Frustrating spins 5/2 on a pair of edge-sharing tetrahedra

All 6 sites have spin s = 5/2. H = Σ J Sᵢ·Sⱼ over 11 bonds:
J = 3 on 3–4, 5–6
J = 1 on 1–4, 1–5, 2–4, 2–5
J = x on 1–2, 1–3, 1–6, 2–3, 2–6
As x rises from 0, bound the first point x* at which the ground state's total spin changes.

Bounds are rounded outwards (lower ones down, upper ones up), and the intercepts and slopes of the states' lines are rounded up. Percentages come from the printed bounds.

Write H = A + xB. For x ≤ 0, Lieb–Mattis applies to the sublattices {1,2,3,6} and {4,5}, of spins 4×5/2 = 10 and 2×5/2 = 5, so S = 5. Let E be the lowest energy with S = 5, and F that of the other 15 sectors. Certified diagonalization (0.5 s) gives, at x = 0:
S | multiplets | energy ≥ | slope ⟨B⟩ ≤
1 | 315 | −56.168 | 0.019
2 | 475 | −59.936 | 6.697
3 | 575 | −63.997 | 14.541
4 | 609 | −68.247 | 23.465
5 | 581 | −72.586 | 29.761
6 | 505 | −64.830 | 29.772
7 | 405 | −55.852 | 29.716
8 | 300 | −45.590 | 29.721
The 8 sectors left out have energy ≥ −52.885.

Split B into solvable pieces, with S(…) summing spins:
  0.5 S(1,2)·S(3,6) ≥ −0.5×5×(5 + 1) = −15
  0.25 S(1,2,3)² ≥ 0.25×(1/2)×(3/2) = 0.1875; likewise S(1,2,6)²
Pairs in several pieces get their full J: 2×0.5 = 1 on 1–2, 1–3 (and pairs equivalent by symmetry). Subtract the squares' s(s+1) terms, 1.5×8.75 = 13.125. So B ≥ −15 + 2×0.1875 − 13.125 = −27.75. By Weyl, F ≥ −68.247 − 27.75x while E's state at x = 0 gives E ≤ −72.585 + 29.761x, so x* ≥ 4.338/57.511 ≥ 0.0754.

E and F are concave, so they lie above their chords and below their states' lines ⟨A⟩ + x⟨B⟩. The spin holds while one of E's lines is under F's chords, and has changed once one of F's lines is under E's chords. A coarse scan first finds the spin changed at x = 0.5, so start there.
x = 0.5: E ≥ −57.986 with line −72.156 + 28.343x, and F ≥ −58.391 (S = 4) with line −67.636 + 18.492x.
  −72.156 + 28.343x minus F's chord is −3.909 at 0 and 0.4065 at 0.5, so x* ≥ 0.5×3.909/4.3155 ≥ 0.4529.
  −67.636 + 18.492x minus E's chord is 4.95 at 0 and −0.404 at 0.5, so x* ≤ 0.5×4.95/5.354 ≤ 0.4623.
x = 0.46: E ≥ −59.1234 with line −72.2535 + 28.544x, and F ≥ −59.134 (S = 4) with line −67.7255 + 18.6774x.
  −72.2535 + 28.544x minus F's chord is −4.0065 at 0 and 0.01074 at 0.46, so x* ≥ 0.46×4.0065/4.01724 ≥ 0.4587.
  −67.7255 + 18.6774x minus E's chord is 4.8605 at 0 and −0.010496 at 0.46, so x* ≤ 0.46×4.8605/4.870996 ≤ 0.4591.

So 0.4587 ≤ x* ≤ 0.4591. The width is 0.087% of the lower end, and Weyl's bound reached 16% of that end. To first order in x, S = 2 would cross at (−59.936 + 72.586)/(29.761 − 6.697) ≈ 0.548. Classical spins start to cant near 0.500. Further diagonalization finds a ground state with S = 4 at x = 0.46 and 0.5; S = 0 at x = 1 and 1.5; S = 2 at x = 2; S = 3 at x = 3; S = 4 at x = 5 and 10.